Ising model on the tetragonal lattice of chains, with J₁, J₂, J₃, J₃′ and h

The infinite tetragonal lattice of chains consists of the integer points (x, y, z), with metric R² = 3x² + 3y² + z². Each site has a spin σ = ±1, and H = Σ J σᵢσⱼ − Σ h σᵢ, counting each pair once, with couplings labelled by symmetry class.

class | R² | example | pairs per site
1 | 1 | (0,0,0) to (0,0,1) | 1
2 | 3 | (0,0,0) to (1,0,0) | 2
3 | 4 | (0,0,0) to (1,0,1), Δz = ±1 | 4
3′ | 4 | (0,0,0) to (0,0,2), Δz = ±2 | 1

Bound the ground-state energy per site, E₀, for (J₁, J₂, J₃, J₃′, h) = (3, 1, 1, 2, 1), (−5, −1, 1, 1, 1), (3, 2, 1, 1, 17), (5, 1, 1, −2, 20), (3, 2, 1, 1, 11) and (10, 3, 1, 2, 21).

With spatial averages M = ⟨σ⟩ and C = ⟨σᵢσⱼ⟩, the energy per site is E = J₁C₁ + 2J₂C₂ + 4J₃C₃ + J₃′C₃′ − hM. An inequality that holds in every state of a small cluster can be averaged over all the cluster's symmetry images. That makes it a linear constraint on these moments in any configuration, periodic or not. Below, a, b, c, … are the values on a cluster's sites, in order, and brackets give the classes of their pairs. Each step adds a constraint that the last optimum violates, and minimizes E again. The steps were picked from a wider search, with the final certificate known.

For (3, 1, 1, 2, 1), E = −M + 3C₁ + 2C₂ + 4C₃ + 2C₃′. Term by term, E ≥ −12 at the moments (M, C₁, C₂, C₃, C₃′) = (1, −1, −1, −1, −1).
On the pair a (0,0,0), b (1,0,0) [in class 2], L₁ = ⟨(1−a)(1−b)⟩ = 1 − 2M + C₂ ≥ 0. It was −2 at the last optimum; now linear programming gives E ≥ −11 at (0, −1, −1, −1, −1).
On the equilateral triangle a (0,0,0), b (1,0,1), c (0,0,2) [ab, bc in class 3; ac in 3′], ⟨(a+b+c)²⟩ = 3 + 4C₃ + 2C₃′ ≥ 1, as the sum is odd, so L₂ = 1 + 2C₃ + C₃′ ≥ 0. It was −2; now E ≥ −7 at (0, −1, −1, −1, 1).
On (0,0,0), (1,0,0), (0,0,1) [ac in 1; ab in 2; bc in 3], (a+b+c)² ≥ 1 gives L₃ = 1 + C₁ + C₂ + C₃ ≥ 0. It was −2; now E ≥ −11/2 at (1/2, −1, 0, 0, −1).
On (0,0,0), (0,0,1), (0,0,2) [ab, bc in 1; ac in 3′], (a+b+c)² ≥ 1 gives L₄ = 1 + 2C₁ + C₃′ ≥ 0. It was −2; now E ≥ −4 at (1, −1, 1, −1, 1).
The certificate is E + 4 = (1/2)L₁ + (5/4)L₂ + (3/2)L₃ + (3/4)L₄, in which no term is negative. From above, a search of periodic cells suggests σ = −1 only where 2x + 2y + z ≡ 0, 1 mod 4 (4-site cell). Per cell 2 of 4, 8 of 8, 8 of 16 and 4 of 4 pairs are antiparallel, and the moments are (0, 0, −1, 0, −1), so E₀ = −4.
Relative to the ordering energy (a uniformly random configuration’s energy minus this one’s), 4, the gap went 200%, 175%, 75%, 38%, 0, and dropping one constraint reopens it to 25% (L₁), 63% (L₂), 75% (L₃) or 38% (L₄). The simpler choice of σ = −1 only where z ≡ 0 mod 2 (2-site cell) has moments (0, −1, 1, −1, 1), so the certificate's nonzero term is L₁ = 2, and it lies (1/2)·2 = 1 above the lower bound.

For (−5, −1, 1, 1, 1), E = −M − 5C₁ − 2C₂ + 4C₃ + C₃′. With L₁ to L₄, E ≥ −11 at (1, 1, 1, −1, 1).
On the sites of L₃, (b+c−a)² ≥ 1 gives L₅ = 1 − C₁ − C₂ + C₃ ≥ 0. It was −2; now E ≥ −13/2 at (1/2, 1, 0, 0, −1).
On (0,0,0), (0,0,2) [in class 3′], L₆ = ⟨(1−a)(1−b)⟩ = 1 − 2M + C₃′ ≥ 0. It was −1; now E ≥ −19/3 at (1/3, 1, −1/3, −1/3, −1/3).
On the sites of L₄, (a−b+c)² ≥ 1 gives L₇ = 1 − 2C₁ + C₃′ ≥ 0. It was −4/3; now E ≥ −6 at (0, 1, −1, −1, 1).
The certificate is E + 6 = (1/2)L₁ + (3/4)L₂ + (5/2)L₅ + (1/4)L₇ + 2(1 − C₁). Take σ = −1 only where x + y ≡ 0 mod 2 (2-site cell). Per cell 0 of 2, 4 of 4, 8 of 8 and 0 of 2 pairs are antiparallel, which matches the optimum, so E₀ = −6.
Relative to the ordering energy, 6, the gap went 83%, 8.3%, 5.6%, 0, and dropping one constraint reopens it to 17% (L₁), 83% (L₅) or 5.6% (L₇). Dropping just L₂ costs nothing. For general couplings the multipliers are h/2 on L₁, (4J₂ + 8J₃ − h)/4 on L₂, (h − 4J₂)/2 on L₅, (4J₃′ + h − 4J₂ − 8J₃)/4 on L₇ and 4J₂ + 4J₃ − J₁ − 2J₃′ − h on (1 − C₁). Varying h alone, the proof holds for 0 ≤ h ≤ 3.

For (3, 2, 1, 1, 17), E = −17M + 3C₁ + 4C₂ + 4C₃ + C₃′. With L₁ to L₇, E ≥ −19 at (1, −1, 1, −1, 1).
On (0,0,0), (1,0,1) [in class 3], L₈ = ⟨(1−a)(1−b)⟩ = 1 − 2M + C₃ ≥ 0. It was −2; now E ≥ −11 at (1, −1, 1, 1, 1).
On (0,0,0), (0,0,1) [in class 1], L₉ = ⟨(1−a)(1−b)⟩ = 1 − 2M + C₁ ≥ 0. It was −2; now E ≥ −29/3 at (1/3, −1/3, −1/3, −1/3, −1/3).
On the rectangle a (0,0,0), b (1,0,0), c (0,0,1), d (1,0,1) [ac, bd in 1; ab, cd in 2; ad, bc in 3], ⟨(a+b+c+d−1)²⟩ = 5 − 8M + 4C₁ + 4C₂ + 4C₃ ≥ 1, so L₁₀ = 1 − 2M + C₁ + C₂ + C₃ ≥ 0. It was −2/3; now E ≥ −17/2 at (1/2, 0, 0, 0, 0).
The certificate is E + 17/2 = (9/4)L₁ + L₆ + (9/4)L₈ + (5/4)L₉ + (7/4)L₁₀. Take σ = −1 only where 2x + 2y + z ≡ 0 mod 4 (4-site cell). Per cell 2 of 4, 4 of 8, 8 of 16 and 2 of 4 pairs are antiparallel, which matches the optimum, so E₀ = −17/2.
Relative to the ordering energy, 17/2, the gap went 124%, 29%, 14%, 0, and dropping one constraint reopens it to 53% (L₁), 12% (L₆), 18% (L₈), 29% (L₉) or 14% (L₁₀). As M = 1/2 − (1/4)L₁ − (1/4)L₈ − (1/4)L₉ + (1/4)L₁₀, any configuration within ε of E₀ has 1/2 − (1/5)ε ≤ M ≤ 1/2 + (1/7)ε.

For (5, 1, 1, −2, 20), E = −20M + 5C₁ + 2C₂ + 4C₃ − 2C₃′. With L₁ to L₁₀, E ≥ −12 at (1/2, 0, 0, 0, 1).
The certificate is E + 12 = (3/2)L₁ + (7/2)L₈ + (9/2)L₉ + (1/2)L₁₀ + 2(1 − C₃′). Take σ = −1 only at (0,0,0), with periods (0,0,2), (1,1,0), (1,−1,0) (4-site cell). Per cell 2 of 4, 4 of 8, 8 of 16 and 0 of 4 pairs are antiparallel, which matches the optimum, so E₀ = −12.
Relative to the ordering energy, 12, dropping one constraint reopens the gap to 25% (L₁), 19% (L₈), 75% (L₉) or 2.8% (L₁₀). For general couplings the multipliers are (4J₂ + h − 2J₁ − 8J₃)/4 on L₁, (8J₃ + h − 2J₁ − 4J₂)/4 on L₈, (2J₁ − 4J₂ − 8J₃ + h)/4 on L₉, (2J₁ + 4J₂ + 8J₃ − h)/4 on L₁₀ and −J₃′ on (1 − C₃′). Varying h alone, the proof holds for 14 ≤ h ≤ 22. Below 14 the structure is beaten by σ = −1 only where z ≡ 0 mod 2 (2-site cell), with moments (0, −1, 1, −1, 1). Above 22 it is beaten by σ = +1 everywhere, with moments (1, 1, 1, 1, 1).

For (3, 2, 1, 1, 11), E = −11M + 3C₁ + 4C₂ + 4C₃ + C₃′. With L₁ to L₁₀, E ≥ −17/3 at (1/3, 1/3, −1/3, −1/3, −1/3).
The certificate is E + 17/3 = L₁ + (1/6)L₂ + (5/6)L₆ + (2/3)L₈ + 3L₁₀. Take σ = −1 only where 3x + 3y + z ≡ 0, 1 mod 6 (6-site cell). Per cell 2 of 6, 8 of 12, 16 of 24 and 4 of 6 pairs are antiparallel, which matches the optimum, so E₀ = −17/3.
Relative to the ordering energy, 17/3, dropping one constraint reopens the gap to 24% (L₁), 15% (L₆), 5.9% (L₈) or 35% (L₁₀). Dropping just L₂ costs nothing. As C₂ = −1/3 + L₁ + (1/3)L₂ − (1/3)L₆ − (2/3)L₈, any configuration within ε of E₀ has −1/3 − ε ≤ C₂ ≤ −1/3 + 2ε.

For (10, 3, 1, 2, 21), E = −21M + 10C₁ + 6C₂ + 4C₃ + 2C₃′. With L₁ to L₁₀, E ≥ −35/3 at (1/3, −1/3, −1/3, 1/3, −1/3).
The certificate is E + 35/3 = 2L₁ + (7/6)L₄ + (5/6)L₆ + (11/3)L₉ + 4L₁₀. Take σ = −1 only where x + y − z ≡ 0 mod 3 (3-site cell). Per cell 2 of 3, 4 of 6, 4 of 12 and 2 of 3 pairs are antiparallel, which matches the optimum, so E₀ = −35/3.
Relative to the ordering energy, 35/3, dropping one constraint reopens the gap to 11% (L₁), 20% (L₄), 7.1% (L₆), 63% (L₉) or 23% (L₁₀). The simpler choice of σ = −1 only where x + y + z ≡ 0 mod 2 (2-site cell) has moments (0, −1, −1, 1, 1), so the certificate's nonzero term is L₆ = 2, and it lies (5/6)·2 = 5/3 above the lower bound.

The searches whose results were kept took 0.7 s.